Truncating the repulsion without losing the lower bound: NaBr at 2.95 Å (singlet), in 6-31G

NaBr, with its nuclei 2.95 Å apart along z. We keep 8 electrons in 21 localized RHF/6-31G orbitals, and freeze 38 core electrons. Filled in Hartree–Fock: 1 = σ(Na–Br), 2 = sp(Br), 3 = px(Br), 4 = py(Br). Empty: 5 = sp(Na), 6 = px(Na), 7 = py(Na), 8 = σ*(Na–Br). Outer (empty, and beyond the valence shells): 9–12 = s, px, py, pz on Na; 13–21 = s, px, py, pz, dxy, dyz, dz², dxz, dx²−y² on Br.

H is the Hamiltonian in these orbitals, defined by its integrals rounded to doubles, and E₀ is its lowest singlet energy, in this finite basis and not the continuum. Energies are in millihartree, measured from the Hartree–Fock energy, rounded to −2733.96740 hartree. Hartree–Fock means the solution that our iterations reach, which need not be the lowest. Bounds are proved, rounding errors included, and other numbers are only computed. The bounds are rounded outwards, and the windows between them come from the printed numbers. A solve can stop short of its optimum, usually by under 0.1 millihartree, so two solves of the same program can differ slightly.

A lower bound comes from a semidefinite program that writes H minus the bound as a sum of squares, plus terms that vanish at this electron number and spin. The P, Q and G conditions supply the squares O†O in which O is a sum of terms a_p a_q (P), of terms a†_p a†_q (Q), or of terms a†_p a_q and a constant (G). The T2′ condition supplies (C + u)†(C + u) + (C + v)(C + v)†, whose three-body parts cancel. Here C is a sum of cubic terms a†_p a_q a_r, and u and v are sums of single annihilators. We use the doublet part of T2′, in which C has spin ½ and is a sum of terms E_pq a_r, where E_pq = a†_p↑ a_q↑ + a†_p↓ a_q↓. The dual program minimizes the energy over one- and two-electron density matrices that give the vanishing terms a zero mean and no allowed square a negative one. No real state need have these relaxed density matrices.

An upper bound comes from a trial state, for which we try two or more choices of orbitals and starting point, suggested by a rough solve with T2′, and keep the most promising. Apart from the bound, we compute the state's second-order perturbation correction, from a random sample of its terms if there are too many to sum.

A selected-CI trial state of about 200,000 determinants in natural orbitals gives E₀ ≤ −47.13, and second-order perturbation theory would lower its energy by less than 0.01. P, Q and G give E₀ ≥ −52.53, so the window between the bounds is 5.40 wide. Adding T2′ gives E₀ ≥ −47.25, a window of 0.12.

Large calculations often approximate the integrals by a few factors, but simply dropping the rest could move the energy either way. Here is a truncation that can only lower it. As a matrix on the 21·22/2 = 231 pairs of orbitals, (pq|rs) is positive semidefinite, so it is a sum of products L_pq L_rs, with symmetric factors L. Let L̂ = Σ L_pq a†_p a_q, summed over spin. Each factor contributes ½L̂² to H, less a one-electron term that cancels the self-repulsion. We keep every one-electron term. But for all except the first k factors we replace ½L̂² by its tangent ℓL̂ − ½ℓ², which lowers H by the square ½(L̂ − ℓ)². We then bound what is left with P, Q, G and T2′.

With ℓ equal to the trial state's mean of L̂, the loss is, to first order, half the sum of the dropped factors' variances, unless the truncation brings another state down. Any orthogonal mixing of the factors gives the same integrals, so we compare four ways to choose them. For each we show some factors, with their largest elements L_pq in √hartree, and then truncate further and further.

Eigenvectors. Diagonalize the matrix (pq|rs) on ordered pairs, and take the largest eigenvalues first.
factor | largest elements | Σ L_pq² | variance in the trial state
1 | 1.00 at 19,19: outer dz²(Br), outer dz²(Br); 1.00 at 20,20; 1.00 at 18,18 | 7900 | 140
2 | 0.35 at 5,5: sp(Na), sp(Na); 0.33 at 10,10; 0.33 at 11,11 | 1400 | 65
3 | 0.35 at 2,2: sp(Br), sp(Br); −0.17 at 1,1; 0.16 at 16,13 | 600 | 160
5 | 0.17 at 4,2: py(Br), sp(Br); 0.16 at 4,1; −0.13 at 3,2 | 580 | 180
22 | 0.06 at 16,14: outer pz(Br), outer px(Br); −0.05 at 3,1; 0.05 at 3,2 | 53 | 4.9
37 | 0.16 at 17,17: outer dxy(Br), outer dxy(Br); −0.16 at 21,21; 0.00 at 21,17 | 50 | 0.014
42 | 0.08 at 9,6: outer s(Na), px(Na); 0.05 at 10,8; 0.04 at 10,5 | 43 | 2.5
Keeping the first k:
k | largest error in an integral | half the dropped variance in Hartree–Fock | in the trial state | E₀ ≥ | loss
149 | 1.2×10⁻⁴ | under 0.001 | under 0.001 | −47.26 | 0.01
92 | 0.20 | 0.99 | 0.99 | −48.24 | 0.99
70 | 1.4 | 6.9 | 6.9 | −54.20 | 6.95
46 | 6.7 | 59 | 60 | −107.98 | 60.73
32 | 28 | 67 | 69 | −117.83 | 70.58
22 | 29 | 160 | 160 | −206.56 | 159.31

Pivoted Cholesky. Each factor removes the largest remaining diagonal element (pq|pq).
factor | largest elements | Σ L_pq² | variance in the trial state
1 | 1.06 at 19,19: outer dz²(Br), outer dz²(Br); 1.00 at 20,20; 1.00 at 18,18 | 7100 | 160
2 | 0.50 at 1,1: σ(Na–Br), σ(Na–Br); 0.30 at 3,3; 0.30 at 4,4 | 1100 | 56
3 | 0.48 at 2,2: sp(Br), sp(Br); 0.24 at 16,16; 0.24 at 3,3 | 770 | 100
5 | 0.43 at 21,21: outer dx²−y²(Br), outer dx²−y²(Br); 0.31 at 17,17; 0.15 at 18,18 | 420 | 53
34 | 0.13 at 13,3: outer s(Br), px(Br); 0.08 at 14,2; 0.07 at 14,1 | 140 | 86
38 | 0.11 at 12,5: outer pz(Na), sp(Na); −0.07 at 9,5; −0.03 at 13,9 | 43 | 0.23
39 | 0.11 at 18,15: outer dyz(Br), outer py(Br); −0.10 at 18,4; −0.05 at 21,16 | 61 | 30
Keeping the first k:
k | largest error in an integral | half the dropped variance in Hartree–Fock | in the trial state | E₀ ≥ | loss
149 | 2.5×10⁻⁴ | 0.0016 | 0.0016 | −47.26 | 0.01
92 | 0.33 | 3.4 | 3.3 | −50.58 | 3.33
70 | 2.7 | 17 | 18 | −64.84 | 17.59
46 | 9.6 | 130 | 130 | −173.54 | 126.29
32 | 17 | 330 | 320 | −369.32 | 322.07
22 | 29 | 400 | 390 | −446.37 | 399.12

Fluctuations in Hartree–Fock. Mix the factors so that their covariance matrix in Hartree–Fock is diagonal, and take the largest variance first. To break ties, we first add 10⁻⁴ times their overlap matrix Σ L_pq L′_pq.
factor | largest elements | Σ L_pq² | variance in the trial state
1 | 0.81 at 19,19: outer dz²(Br), outer dz²(Br); 0.81 at 18,18; 0.81 at 20,20 | 4600 | 270
2 | 0.27 at 2,2: sp(Br), sp(Br); −0.22 at 1,1; −0.17 at 19,16 | 540 | 210
3 | 0.19 at 4,2: py(Br), sp(Br); 0.16 at 4,1; 0.14 at 17,3 | 520 | 200
5 | 0.17 at 17,17: outer dxy(Br), outer dxy(Br); 0.17 at 21,21; −0.14 at 19,19 | 250 | 86
22 | 0.08 at 8,6: σ*(Na–Br), px(Na); −0.07 at 10,8; −0.07 at 16,14 | 86 | 14
25 | 0.08 at 15,14: outer py(Br), outer px(Br); −0.06 at 19,17; 0.05 at 20,18 | 44 | 10
32 | 0.24 at 17,17: outer dxy(Br), outer dxy(Br); 0.24 at 21,21; 0.21 at 20,20 | 420 | 4.7
Keeping the first k:
k | largest error in an integral | half the dropped variance in Hartree–Fock | in the trial state | E₀ ≥ | loss
149 | 6.7×10⁻⁴ | under 0.001 | under 0.001 | −47.25 | within rounding
92 | 0.79 | under 0.001 | 0.076 | −47.33 | 0.08
70 | 6.3 | 0.0019 | 0.22 | −47.48 | 0.23
46 | 89 | 0.25 | 0.94 | −48.26 | 1.01
32 | 380 | 8.9 | 12 | −62.36 | 15.11
22 | 430 | 46 | 52 | −125.36 | 78.11

Fluctuations in the trial state. Do the same with their covariance in the trial state.
factor | largest elements | Σ L_pq² | variance in the trial state
1 | 0.81 at 19,19: outer dz²(Br), outer dz²(Br); 0.81 at 20,20; 0.81 at 18,18 | 4500 | 270
2 | 0.29 at 2,2: sp(Br), sp(Br); −0.21 at 1,1; −0.17 at 19,16 | 560 | 210
3 | 0.14 at 4,2: py(Br), sp(Br); 0.12 at 3,2; 0.12 at 4,1 | 520 | 200
5 | 0.16 at 21,21: outer dx²−y²(Br), outer dx²−y²(Br); 0.16 at 17,17; −0.15 at 19,19 | 250 | 86
6 | 0.14 at 21,20: outer dx²−y²(Br), outer dxz(Br); 0.14 at 18,17; 0.13 at 20,2 | 240 | 84
29 | 0.10 at 17,17: outer dxy(Br), outer dxy(Br); 0.10 at 21,21; 0.08 at 18,18 | 71 | 5.7
35 | 0.07 at 3,2: px(Br), sp(Br); −0.05 at 3,1; −0.05 at 10,9 | 46 | 2.3
Keeping the first k:
k | largest error in an integral | half the dropped variance in Hartree–Fock | in the trial state | E₀ ≥ | loss
149 | 0.0055 | under 0.001 | under 0.001 | −47.25 | within rounding
92 | 2.2 | 0.0041 | 0.013 | −47.27 | 0.02
70 | 31 | 0.022 | 0.10 | −47.36 | 0.11
46 | 100 | 0.30 | 0.82 | −48.11 | 0.86
32 | 360 | 9.1 | 12 | −61.03 | 13.78
22 | 430 | 46 | 51 | −114.35 | 67.10

The point ℓ can matter too. Any other choice adds ½ Σ (⟨L̂⟩ − ℓ)² to the first-order loss. Keeping 70 eigenvectors:
ℓ for each factor | that addition, in the trial state | E₀ ≥ | loss
its mean in the trial state | 0 | −54.20 | 6.95
its mean in Hartree–Fock | under 0.001 | −54.20 | 6.95
0 | 0.41 | −54.61 | 7.36

Among these tries, the fewest factors that still beat P, Q and G on the whole H are 46 for Hartree–Fock fluctuations, 46 for trial-state fluctuations, 92 for eigenvectors and 92 for Cholesky factors.